Seven impenetrable particles of unequal masses

Point particles of masses 4, 1, 1, 1, 1, 1 and 4 keep that order in a hard box of length 1. H = −Σ(1/mᵢ)∂ᵢ², and ψ vanishes at every contact, so this is a billiard in a 7-simplex. Bound its ground energy E, in units of π².

Bounds are rounded outwards (lower ones down, upper ones up). Percentages come from the printed bounds.

Equal masses m are free fermions with E = 140/m, and adding mass lowers E, so 35 ≤ E ≤ 140.

Let s₀, …, s₇ be the gaps. Their product φ is positive, and its local energy Hφ/φ, whose minimum is a lower bound (Barta), is 1/(2s₀s₁) + 2/(s₁s₂) + 2/(s₂s₃) + 2/(s₃s₄) + 2/(s₄s₅) + 2/(s₅s₆) + 1/(2s₆s₇). Apply AM–GM with the weights (6, 8, 7, 8, 7, 8, 6)/50. The resulting monomial is least at s = (6, 14, 15, 15, 15, 15, 14, 6)/100, so π²E ≥ 8×50³/(6¹²·7¹⁴·8²⁴·14²⁸·15⁶⁰·24¹²)^(1/50), or E ≥ 58.13.

Dropping the kinetic energy of every (k + 1)-th particle turns it into a wall that may stand anywhere. A block between walls costs e/length², and by Hölder the blocks together cost at least (Σ∛e)³. Unequal blocks are triangles and tetrahedra, certified by finite elements. Their e and all cube roots are rounded down.

k | frozen particles | blocks' masses and e | cost
1 | 1, 3, 5, 7 | (1) 1; (1) 1; (1) 1 | (1 + 1 + 1)³ ≥ 27.00
1 | 2, 4, 6 | (4) 1/4; (1) 1; (1) 1; (4) 1/4 | (0.629 + 1 + 1 + 0.629)³ ≥ 34.58
2 | 1, 4, 7 | (1, 1) 5; (1, 1) 5 | (1.709 + 1.709)³ ≥ 39.93
2 | 2, 5 | (4) 1/4; (1, 1) 5; (1, 4) 2.812 | (0.629 + 1.709 + 1.411)³ ≥ 52.69
2 | 3, 6 | (4, 1) 2.812; (1, 1) 5; (4) 1/4 | (1.411 + 1.709 + 0.629)³ ≥ 52.69
3 | 1, 5 | (1, 1, 1) 14; (1, 4) 2.812 | (2.410 + 1.411)³ ≥ 55.78
3 | 2, 6 | (4) 1/4; (1, 1, 1) 14; (4) 1/4 | (0.629 + 2.410 + 0.629)³ ≥ 49.35
3 | 3, 7 | (4, 1) 2.812; (1, 1, 1) 14 | (1.411 + 2.410)³ ≥ 55.78
3 | 4 | (4, 1, 1) 9.474; (1, 1, 4) 9.474 | (2.115 + 2.115)³ ≥ 75.68

Each particle moves in k of its k + 1 rows, so E ≥ 27.00 + 34.58 ≥ 61.58, E ≥ (39.93 + 52.69 + 52.69)/2 ≥ 72.65 and E ≥ (55.78 + 49.35 + 55.78 + 75.68)/3 ≥ 78.86. From above, try Πsᵃ, with a power a for each gap.

gap | adjacent Σ1/m | a | Σ(1/m)/(2a − 1) | mean s
s₀ | 1/4 | 1 | 1/4 | 3/32 = 0.094
s₁ | 1/4 + 1 = 5/4 | 3/2 | 5/8 | 4/32 = 0.125
s₂ | 1 + 1 = 2 | 7/4 | 4/5 | 4.5/32 = 0.141
s₃ | 1 + 1 = 2 | 7/4 | 4/5 | 4.5/32 = 0.141
s₄ | 1 + 1 = 2 | 7/4 | 4/5 | 4.5/32 = 0.141
s₅ | 1 + 1 = 2 | 7/4 | 4/5 | 4.5/32 = 0.141
s₆ | 1 + 1/4 = 5/4 | 3/2 | 5/8 | 4/32 = 0.125
s₇ | 1/4 | 1 | 1/4 | 3/32 = 0.094

With Σ(2a + 1) = 32 and the fourth column's sum, Dirichlet's integral gives π²E ≤ 31×30×(99/20)/4. A polynomial factor improves on it:

degree | terms | E ≤ | excess over 78.86 | time
0 | 1 | 116.7 | 48% | 5 ms
1 | 8 | 113.1 | 43% | 5 ms
2 | 36 | 107.1 | 36% | 7 ms
3 | 120 | 104.0 | 32% | 20 ms

So 78.86 ≤ E ≤ 104.0, where the lower bound is that of k = 3. The last trial state has the mean gaps (0.077, 0.126, 0.148, 0.149, 0.149, 0.148, 0.126, 0.077).